One electron on the bare nuclei of C₃H₄O₃ (SMILES O=C(O)C1CO1)

The 10 nuclei of C₃H₄O₃ are fixed by this idealized Z-matrix, in bohr and degrees:
O1
C2 O1 2.3
O3 C2 2.55 O1 122
C4 C2 2.8 O1 125 O3 180
C5 C4 2.85 C2 121 O1 −5
O6 C5 2.7 C4 59 C2 −100
H7 O3 1.85 C2 104 O1 0
H8 C4 2.05 C2 116 O1 150
H9 C5 2.05 C4 118 O6 −105
H10 C5 2.05 C4 119 O6 105
One nonrelativistic electron in ℝ³ has H = −½Δ − Σ Zᵢ/rᵢ in atomic units. We enclose the deepest levels of this ion, C₃H₄O₃⁴⁵⁺.

Bounds are rounded outwards (lower ones down, upper ones up). Percentages come from the printed numbers.

Near a nucleus Z, the other 9 attract by Φ + U₁ + U₂ + …, where the multipole Uₗ has the angular mean square (Mₗrˡ)²/(2l+1), so M₁ is the field. Its 1s level should be near e = −Z²/2 − Φ. Distances are shown rounded, but all sums use them unrounded.
O1: Φ = 6/2.3 + 8/4.24 + 6/4.53 + 6/5.62 + 8/5.82 + 1/4.22 + 1/6.18 + 1/7.53 + 1/5.13 ≈ 8.988, so e ≈ −40.988. The fields, 1.1 from C2, 0.44 from O3, 0.29 from C4, 0.24 from O6 and 5 more, combine to M₁ = 2.11; M₂ = 0.604 and M₃ = 0.222.
C2: Φ = 8/2.3 + 8/2.55 + 6/2.8 + 6/4.92 + 8/4.63 + 1/3.49 + 1/4.13 + 1/6.67 + 1/5.32 ≈ 12.571, so e ≈ −30.571. The fields, 1.5 from O1, 1.2 from O3, 0.77 from C4, 0.37 from O6 and 5 more, combine to M₁ = 0.323; M₂ = 0.799 and M₃ = 0.469.
O3: Φ = 8/4.24 + 6/2.55 + 6/4.46 + 6/7.11 + 8/6.30 + 1/1.85 + 1/4.84 + 1/8.66 + 1/7.82 ≈ 8.686, so e ≈ −40.686. The fields, 0.92 from C2, 0.44 from O1, 0.30 from C4, 0.29 from H7 and 5 more, combine to M₁ = 1.81; M₂ = 0.473 and M₃ = 0.196.
C4: Φ = 8/4.53 + 6/2.8 + 8/4.46 + 6/2.85 + 8/2.74 + 1/5.99 + 1/2.05 + 1/4.22 + 1/4.24 ≈ 11.858, so e ≈ −29.858. The fields, 1.1 from O6, 0.77 from C2, 0.74 from C5, 0.40 from O3 and 5 more, combine to M₁ = 1.29; M₂ = 0.488 and M₃ = 0.272.
C5: Φ = 8/5.62 + 6/4.92 + 8/7.11 + 6/2.85 + 8/2.7 + 1/8.40 + 1/4.22 + 2×1/2.05 ≈ 10.168, so e ≈ −28.168. The fields, 1.1 from O6, 0.74 from C4, 0.25 from O1, 0.25 from C2 and 5 more, combine to M₁ = 1.86; M₂ = 0.432 and M₃ = 0.225.
O6: Φ = 8/5.82 + 6/4.63 + 8/6.30 + 6/2.74 + 6/2.7 + 1/7.69 + 1/4.09 + 1/4.04 + 1/4.05 ≈ 9.224, so e ≈ −41.224. The fields, 0.82 from C5, 0.80 from C4, 0.28 from C2, 0.24 from O1 and 5 more, combine to M₁ = 1.97; M₂ = 0.399 and M₃ = 0.114.

Cutting space into disjoint balls and their exterior, with Neumann conditions, lowers every level. For a nucleus alone in a ball of radius d, the slopes of hydrogen's regular s and p solutions at Zd give floors, in units of Z²: O (d = 0.7) has its first two levels above −0.503×64 and −0.181×64; C (d = 0.8) has its first two levels above −0.509×36 and −0.193×36; H (d = 0.5) has no level under −3.056. In C2's ball the others attract by at most Σ Z/(distance − 0.8) ≈ 8/1.5 + 8/1.75 + 6/2 + 6/4.12 + 8/3.83 + 1/2.69 + 1/3.33 + 1/5.87 + 1/4.52, which rounds up to 17.6. The exterior's potential is harmonic, so it is lowest on some ball's surface. For each ball, here are that attraction, the floors under its first two levels, and the floor under the potential on its surface.
ball | others | first | second | surface
O1 | 11.2 | −43.4 | −22.8 | −22.7
C2 | 17.6 | −36.0 | −24.6 | −25.1
O3 | 10.9 | −43.1 | −22.5 | −22.4
C4 | 16.0 | −34.4 | −23.0 | −23.5
C5 | 13.6 | −32.0 | −20.6 | −21.1
O6 | 11.5 | −43.7 | −23.1 | −23.0
H7 (the worst H) | 13.5 | −16.6 | – | −15.5
So at most 6 levels lie under ρ = −25.1, set by C2's surface, and the ground energy is at least −43.7, against −1058 for the united atom.

With that count, Temple's lower bound lies about σ²/(−25.1 − e) under the energy of a trial function with variance σ². A plain 1s has σ² ≈ M₁²/Z² + 9M₂²/2Z⁴ + 45M₃²/Z⁶. The factor 1 + Σ Uₗ(1/(lZ²) + r/((l+1)Z)), over l ≤ L, cancels those multipoles and gains about 9M₁²/4Z⁴ + 15M₂²/2Z⁶ + 525M₃²/8Z⁸.
O1: σ² ≈ 2.11²/64 + 0.604²/910 + 0.222²/5825 ≈ 0.070, and with every remainder bounded it is at most 0.070, costing 0.070/15.9 = 0.0044. Polarizing gains 0.0024 + 1.0×10⁻⁵ + 1.9×10⁻⁷, and leaves σ² ≤ 0.00063, 6.1×10⁻⁵, 4.8×10⁻⁵ for L = 1, 2, 3.
C2: σ² ≈ 0.323²/36 + 0.799²/288 + 0.469²/1037 ≈ 0.0053, and with every remainder bounded it is at most 0.0056, costing 0.0056/5.47 = 0.0010. Polarizing gains 0.00018 + 0.00010 + 8.6×10⁻⁶, and leaves σ² ≤ 0.0026, 0.00029, 3.2×10⁻⁵ for L = 1, 2, 3.
O3: σ² ≈ 1.81²/64 + 0.473²/910 + 0.196²/5825 ≈ 0.051, and with every remainder bounded it is at most 0.052, costing 0.052/15.6 = 0.0033. Polarizing gains 0.0018 + 6.4×10⁻⁶ + 1.5×10⁻⁷, and leaves σ² ≤ 0.00038, 3.6×10⁻⁵, 2.7×10⁻⁵ for L = 1, 2, 3.
C4: σ² ≈ 1.29²/36 + 0.488²/288 + 0.272²/1037 ≈ 0.047, and with every remainder bounded it is at most 0.048, costing 0.048/4.76 = 0.010. Polarizing gains 0.0029 + 3.8×10⁻⁵ + 2.9×10⁻⁶, and leaves σ² ≤ 0.00100, 0.00018, 8.1×10⁻⁵ for L = 1, 2, 3.
C5: σ² ≈ 1.86²/36 + 0.432²/288 + 0.225²/1037 ≈ 0.097, and with every remainder bounded it is at most 0.098, costing 0.098/3.07 = 0.032. Polarizing gains 0.0060 + 3.0×10⁻⁵ + 2.0×10⁻⁶, and leaves σ² ≤ 0.0016, 0.00040, 0.00033 for L = 1, 2, 3.
O6: σ² ≈ 1.97²/64 + 0.399²/910 + 0.114²/5825 ≈ 0.061, and with every remainder bounded it is at most 0.061, costing 0.061/16.1 = 0.0038. Polarizing gains 0.0021 + 4.6×10⁻⁶ + 5.1×10⁻⁸, and leaves σ² ≤ 0.00030, 3.8×10⁻⁵, 3.4×10⁻⁵ for L = 1, 2, 3.

Lehmann's method treats the 6 functions together: if (H−λ)(H−ρ) is negative on the span of m of them, m levels lie between λ and ρ. Terms between sites are bounded by Cauchy–Schwarz. This and Ritz's upper bounds take 0.7 s of interval arithmetic. The table has each level's enclosure without polarization, its widths before rounding as L grows, and the best enclosure.
level | near | L=0 | widths at L=1, 2, 3 | best | width/Φ
1 | O6 | [−41.2274, −41.2235] | 2×10⁻⁵, 2×10⁻⁶, 2×10⁻⁶ | [−41.225740, −41.225737] | 3×10⁻⁵%
2 | O1 | [−40.9922, −40.9877] | 4×10⁻⁵, 3×10⁻⁶, 3×10⁻⁶ | [−40.990230, −40.990226] | 4×10⁻⁵%
3 | O3 | [−40.6896, −40.6861] | 2×10⁻⁵, 2×10⁻⁶, 1×10⁻⁶ | [−40.687993, −40.687991] | 2×10⁻⁵%
4 | C2 | [−30.5722, −30.5711] | 0.0005, 5×10⁻⁵, 8×10⁻⁶ | [−30.571464, −30.571455] | 7×10⁻⁵%
5 | C4 | [−29.869, −29.858] | 0.0002, 4×10⁻⁵, 2×10⁻⁵ | [−29.86099, −29.86096] | 0.0003%
6 | C5 | [−28.200, −28.168] | 0.0005, 0.0001, 0.0001 | [−28.17438, −28.17427] | 0.001%

The O levels spread over at least 0.537, from O6 up to O3. The C levels spread over at least 2.39, from C2 up to C5. To more digits C5's e is in [−28.1682156, −28.1682155], so level 6 lies between 0.00605 and 0.00617 below it. The balls' −43.7 was 6.0% too low.